3-state Potts model on the simple cubic lattice, with J₁, J₂, J₃, J₄ and J₅

The infinite simple cubic lattice consists of the integer points (x, y, z), with metric R² = x² + y² + z². Each site has one of 3 colours s, and H = Σ J δ(sᵢ, sⱼ), counting each pair once, with couplings labelled by symmetry class.

class | R² | example | pairs per site
1 | 1 | (0,0,0) to (1,0,0) | 3
2 | 2 | (0,0,0) to (1,1,0) | 6
3 | 3 | (0,0,0) to (1,1,1) | 4
4 | 4 | (0,0,0) to (2,0,0) | 3
5 | 5 | (0,0,0) to (2,1,0) | 12

Bound the ground-state energy per site, E₀, for (J₁, J₂, J₃, J₄, J₅) = (6, 3, 1, −2, 1), (5, 4, 5, −1, 2) and (12, −1, 1, 3, 2).

With spatial averages P = ⟨δ(sᵢ, sⱼ)⟩, the energy per site is E = 3J₁P₁ + 6J₂P₂ + 4J₃P₃ + 3J₄P₄ + 12J₅P₅. An inequality that holds in every state of a small cluster can be averaged over all the cluster's symmetry images. That makes it a linear constraint on these moments in any configuration, periodic or not. Below, a, b, c, … are the values on a cluster's sites, in order, and brackets give the classes of their pairs. Each step adds a constraint that the last optimum violates, and minimizes E again. The steps were picked from a wider search, with the final certificate known.

For (6, 3, 1, −2, 1), E = 18P₁ + 18P₂ + 4P₃ − 6P₄ + 12P₅. Term by term, E ≥ −6 at the moments (P₁, P₂, P₃, P₄, P₅) = (0, 0, 0, 1, 0).
On the 4-site cluster a (−1,−1,0), b (0,0,0), c (1,0,0), d (0,1,0) [bc, bd in class 1; ab, cd in 2; ac, ad in 5], unit weights give ⟨Σ N²⟩ = 4 + 4P₁ + 4P₂ + 4P₅ ≥ 4+1+1, or L₁ = −1 + 2P₁ + 2P₂ + 2P₅ ≥ 0. Here N is the total weight of the sites of one colour, and 3 integers with a given sum have the least Σ N² when as equal as possible. It was −1 at the last optimum; now linear programming gives E ≥ 0 at (0, 0, 0, 1, 1/2).
On the square a (0,0,0), b (1,0,0), c (0,1,0), d (1,1,0) [ab, ac, bd, cd in 1; ad, bc in 2], unit weights give ⟨Σ N²⟩ = 4 + 8P₁ + 4P₂ ≥ 4+1+1, or L₂ = −1 + 4P₁ + 2P₂ ≥ 0. It was −1; now E ≥ 3/2 at (1/4, 0, 0, 1, 1/4).
On the tetrahedron a (0,−1,0), b (2,0,0), c (1,1,0), d (0,0,1) [ad, bc in 2; cd in 3; ab, ac, bd in 5], unit weights give ⟨Σ N²⟩ = 4 + 4P₂ + 2P₃ + 6P₅ ≥ 4+1+1, or L₃ = −1 + 2P₂ + P₃ + 3P₅ ≥ 0. It was −1/4; now E ≥ 5/2 at (1/4, 0, 0, 1, 1/3).
On the regular tetrahedron a (0,0,0), b (1,1,0), c (1,0,1), d (0,1,1) [all pairs in class 2], unit weights give ⟨Σ N²⟩ = 4 + 12P₂ ≥ 4+1+1, or L₄ = −1 + 6P₂ ≥ 0. It was −1; now E ≥ 8/3 at (1/6, 1/6, 0, 1, 2/9).
On a (0,0,0), b (1,0,0), c (2,1,0), d (2,0,1), e (0,1,1) [ab in 1; ae, bc, bd, cd in 2; be in 3; ac, ad, ce, de in 5], unit weights give ⟨Σ N²⟩ = 5 + 2P₁ + 8P₂ + 2P₃ + 8P₅ ≥ 4+4+1, or L₅ = −2 + P₁ + 4P₂ + P₃ + 4P₅ ≥ 0. It was −5/18; now E ≥ 3 at (0, 1/2, 0, 1, 0).
On a (0,0,0), b (1,0,0), c (0,1,0), d (1,1,0), e (0,0,1), f (1,0,1), g (0,1,1) [ab, ac, ae, bd, bf, cd, cg, ef, eg in 1; ad, af, ag, bc, be, ce, df, dg, fg in 2; bg, cf, de in 3], unit weights give ⟨Σ N²⟩ = 7 + 18P₁ + 18P₂ + 6P₃ ≥ 9+4+4, or L₆ = −5 + 9P₁ + 9P₂ + 3P₃ ≥ 0. It was −1/2; now E ≥ 11/3 at (0, 1/2, 1/6, 1, 0).
On a (−1,0,0), b (0,0,0), c (0,1,0), d (1,1,0), e (0,0,1), f (1,0,1), g (−1,1,1), k (0,1,1) [ab, bc, be, cd, ck, ef, ek, gk in 1; ac, ae, ag, bd, bf, bk, ce, cg, df, dk, eg, fk in 2; ak, bg, cf, de in 3; ad, af, dg, fg in 5], unit weights give ⟨Σ N²⟩ = 8 + 16P₁ + 24P₂ + 8P₃ + 8P₅ ≥ 9+9+4, or L₇ = −7 + 8P₁ + 12P₂ + 4P₃ + 4P₅ ≥ 0. It was −1/3; now E ≥ 4 at (0, 1/2, 1/4, 1, 0).
The certificate is E − 4 = 3L₁ + L₇ + 4P₁ + 6(1 − P₄) + 2P₅, in which no term is negative. From above, a search of periodic cells suggests colour 1 at (0,0,0), (1,1,1); colour 2 at (1,0,0), (0,1,0), (0,0,1); otherwise colour 3, with periods (2,0,0), (0,2,0), (0,0,2) (8-site cell). Per cell 0 of 24, 24 of 48, 8 of 32, 24 of 24 and 0 of 96 pairs are alike, which matches the optimum, so E₀ = 4.
Relative to the ordering energy (a uniformly random configuration’s energy minus this one’s), 46/3 − 4 = 34/3, the gap went 88%, 35%, 22%, 13%, 12%, 8.8%, 2.9%, 0, and dropping one constraint reopens it to 1.5% (L₁) or 2.9% (L₇). For general couplings the multipliers are 3J₂ − 6J₃ on L₁, J₃ on L₇, 3J₁ − 6J₂ + 4J₃ on P₁, −3J₄ on (1 − P₄) and 8J₃ + 12J₅ − 6J₂ on P₅. Varying J₄ alone, the proof holds for J₄ ≤ 0.

For (5, 4, 5, −1, 2), E = 15P₁ + 24P₂ + 20P₃ − 3P₄ + 24P₅. With L₁ to L₇, E ≥ 87/8 at (1/8, 1/2, 0, 1, 0).
On a (0,0,−1), b (0,−1,0), c (−1,0,0), d (0,0,0), e (1,1,0), f (1,0,1), g (0,1,1) [ad, bd, cd in 1; ab, ac, bc, de, df, dg, ef, eg, fg in 2; ae, bf, cg in 3; af, ag, be, bg, ce, cf in 5], unit weights give ⟨Σ N²⟩ = 7 + 6P₁ + 18P₂ + 6P₃ + 12P₅ ≥ 9+4+4, or L₈ = −5 + 3P₁ + 9P₂ + 3P₃ + 6P₅ ≥ 0. It was −1/8; now E ≥ 131/12 at (1/12, 19/36, 0, 1, 0).
On (0,0,0), (2,0,0), (0,1,0) [ac in 1; ab in 4; bc in 5], weights −1, 1, 1 give ⟨Σ N²⟩ = 3 − 2P₁ − 2P₄ + 2P₅ ≥ 1, or L₉ = 1 − P₁ − P₄ + P₅ ≥ 0. It was −1/12; now E ≥ 11 at (0, 7/12, 0, 1, 0).
On a (0,0,−1), b (0,−1,0), c (−1,0,0), d (1,1,0), e (1,0,1), f (0,1,1), with [ab] for δ(a, b), add these lines, whose means follow the arrows:
  [ab] + [ac] + [bc] + [de] + [df] + [ef] → 6P₂
  2([ad] + [be] + [cf]) → 6P₃
  2([ae] + [af] + [bd] + [bf] + [cd] + [ce]) → 12P₅
Over 3⁶ states the least sum is 4, so L₁₀ = −2 + 3P₂ + 3P₃ + 6P₅ ≥ 0. It was −1/4; now E ≥ 59/5 at (0, 17/30, 0, 1, 1/20).
On the octahedron a (0,0,0), b (0,1,0), c (1,1,0), d (0,0,1), e (1,0,1), f (1,1,1), add:
  2([ab] + [ad] + [bc] + [cf] + [de] + [ef]) → 12P₁
  [ac] + [ae] + [bd] + [bf] + [ce] + [df] → 6P₂
  2([af] + [be] + [cd]) → 6P₃
Over 3⁶ states the least sum is 4, so L₁₁ = −2 + 6P₁ + 3P₂ + 3P₃ ≥ 0. It was −3/10; now E ≥ 49/4 at (1/12, 1/2, 0, 1, 1/12).
The certificate is E − 49/4 = (3/4)L₇ + (7/2)L₁₀ + (3/2)L₁₁ + 2P₃ + 3(1 − P₄). Take colour 1 at (0,0,0), (0,0,1); colour 2 at (1,0,0), (0,1,0), (1,1,1); otherwise colour 3, with periods (2,0,0), (0,2,0), (0,0,2) (8-site cell). Per cell 2 of 24, 24 of 48, 0 of 32, 24 of 24 and 8 of 96 pairs are alike, which matches the optimum, so E₀ = 49/4.
Relative to the ordering energy, 80/3 − 49/4 = 173/12, the gap went 9.5%, 9.2%, 8.7%, 3.1%, 0, and dropping one constraint reopens it to 1.7% (L₇), 7.8% (L₁₀) or 3.1% (L₁₁). As P₁ = 1/12 − (1/12)L₇ + (1/18)L₁₀ + (5/18)L₁₁ − (2/3)P₃, any configuration within ε of E₀ has 1/12 − (1/3)ε ≤ P₁ ≤ 1/12 + (5/27)ε.

For (12, −1, 1, 3, 2), E = 36P₁ − 6P₂ + 4P₃ + 9P₄ + 24P₅. With L₁ to L₁₁, E ≥ −6 at (0, 1, 0, 0, 0).
On (0,0,0), (2,0,0), (1,1,0) [ac, bc in 2; ab in 4], weights 1, 1, −1 give ⟨Σ N²⟩ = 3 − 4P₂ + 2P₄ ≥ 1, or L₁₂ = 1 − 2P₂ + P₄ ≥ 0. It was −1; now E ≥ −2 at (0, 13/24, 1/8, 1/12, 0).
On a (−1,0,0), b (0,0,0), c (1,0,0), d (0,2,0) [ab, bc in 1; ac, bd in 4; ad, cd in 5], unit weights give ⟨Σ N²⟩ = 4 + 4P₁ + 4P₄ + 4P₅ ≥ 4+1+1, or L₁₃ = −1 + 2P₁ + 2P₄ + 2P₅ ≥ 0. It was −5/6; now E ≥ 0 at (0, 3/4, 0, 1/2, 0).
The certificate is E = 3L₁₂ + 3L₁₃ + 30P₁ + 4P₃ + 18P₅. Take colour 1 where x + y − z ≡ 0 mod 4; colour 2 for 2; otherwise colour 3 (4-site cell). Per cell 0 of 12, 18 of 24, 0 of 16, 6 of 12 and 0 of 48 pairs are alike, which matches the optimum, so E₀ = 0.
Relative to the ordering energy, 67/3, the gap went 27%, 9.0%, 0, and dropping one constraint reopens it to 6.7% (L₁₂) or 9.0% (L₁₃). The simpler choice of colour 1 where x + y + z ≡ 0 mod 2; otherwise colour 2 (2-site cell) has moments (0, 1, 0, 1, 0), so the certificate's nonzero term is L₁₃ = 1, and it lies 3·1 = 3 above the lower bound.

The searches whose results were kept took 0.2 s, with candidate clusters and inequalities already listed.